Proving the ground-state spin of a linear trimer of e_g ions with four electrons as the hopping varies

The cluster has six orbitals and four electrons, with model parameters in eV:
- ions A, B and C: orbitals z² and x²−y² at ε = 0; U = 2, J = 0.3
Each atom has Σ εᵢnᵢ + U Σ nᵢ↑nᵢ↓, plus Kanamori's (U − 5J/2)nᵢnⱼ − 2J Sᵢ·Sⱼ + J(c†ᵢ↑c†ᵢ↓cⱼ↓cⱼ↑ + h.c.) for each pair of its orbitals. The hopping −t Σσ (c†ᵢσ cⱼσ + h.c.) has t = 0.6 for A(z²)–B(z²) and B(z²)–C(z²).

Let H(λ) be this Hamiltonian with every hopping multiplied by λ. E(S) is the finite model's lowest energy with four electrons and total spin S. Which spin is lowest at each point of 0.2 ≤ λ ≤ 0.8?

Lower bounds are rounded down, intervals where the spin is proved are rounded inwards, and those that contain a crossing outwards. Percentages come from the printed intervals.

Values on a grid prove nothing in between, but each E is a minimum of functions linear in λ, and so is concave. It therefore lies above the chord through any two lower bounds, between their points, and below the straight line ⟨H(λ)⟩ of any one trial state, whose slope is that state's hopping energy per unit λ. The lower bounds below come from verified Cholesky factorizations (the numbers of multiplets are 105 for S = 0 and 15 for S = 2; 0.1 s in all), and the lines from the lowest state at each point, rounded upwards.

λ | E(0) ≥ | line above E(0) | E(2) ≥ | line above E(2) | other spins ≥
0.2 | 0.9983 | 1.1152 − 0.5837λ | 0.9302 | 1.1001 − 0.8485λ | 0.9481
0.5 | 0.6996 | 1.3377 − 1.276λ | 0.6757 | 1.1001 − 0.8485λ | 0.6921
0.553 | 0.6308 | 1.3614 − 1.3209λ | 0.6307 | 1.1001 − 0.8485λ | 0.6380
0.6 | 0.5679 | 1.3808 − 1.3546λ | 0.5908 | 1.1001 − 0.8485λ | 0.5799
0.8 | 0.2860 | 1.4498 − 1.4546λ | 0.4211 | 1.1001 − 0.8485λ | 0.2993

The lines above E(0) from λ = 0.6 and 0.8 meet at λ ≈ 0.690, at a height of 0.4461. The nearest rival chord, under the other spins, is at 0.4536 there and clears both ends too, so S = 0 on that whole interval. Between λ = 0.6 and 0.553, the chord under E(2) minus the line 1.3808 − 1.3546λ above E(0) goes from 0.02276 to −0.0010062, which gives S = 0 from 0.6 down to 0.555. The points were chosen one at a time, each near the middle of a long stretch that was still open. Using every interval's chords and the lines from its two ends, they decide this much:

point added | proved | share of the range left open
0.2 and 0.8 | S = 2 on (0.2, 0.276); S = 0 on (0.765, 0.8) | 82%
0.5 | S = 2 on (0.2, 0.535); S = 0 on (0.71, 0.8) | 29%
0.6 | S = 2 on (0.2, 0.55); S = 0 on (0.555, 0.8) | 0.83%
0.553 | S = 2 on (0.2, 0.5528); S = 0 on (0.5536, 0.8) | 0.13%

The quintet and the singlet cross somewhere in 0.5528 ≤ λ ≤ 0.5536. At λ = 0.553 their lines' slopes are −0.8485 and −1.3209, so raising λ favours the singlet.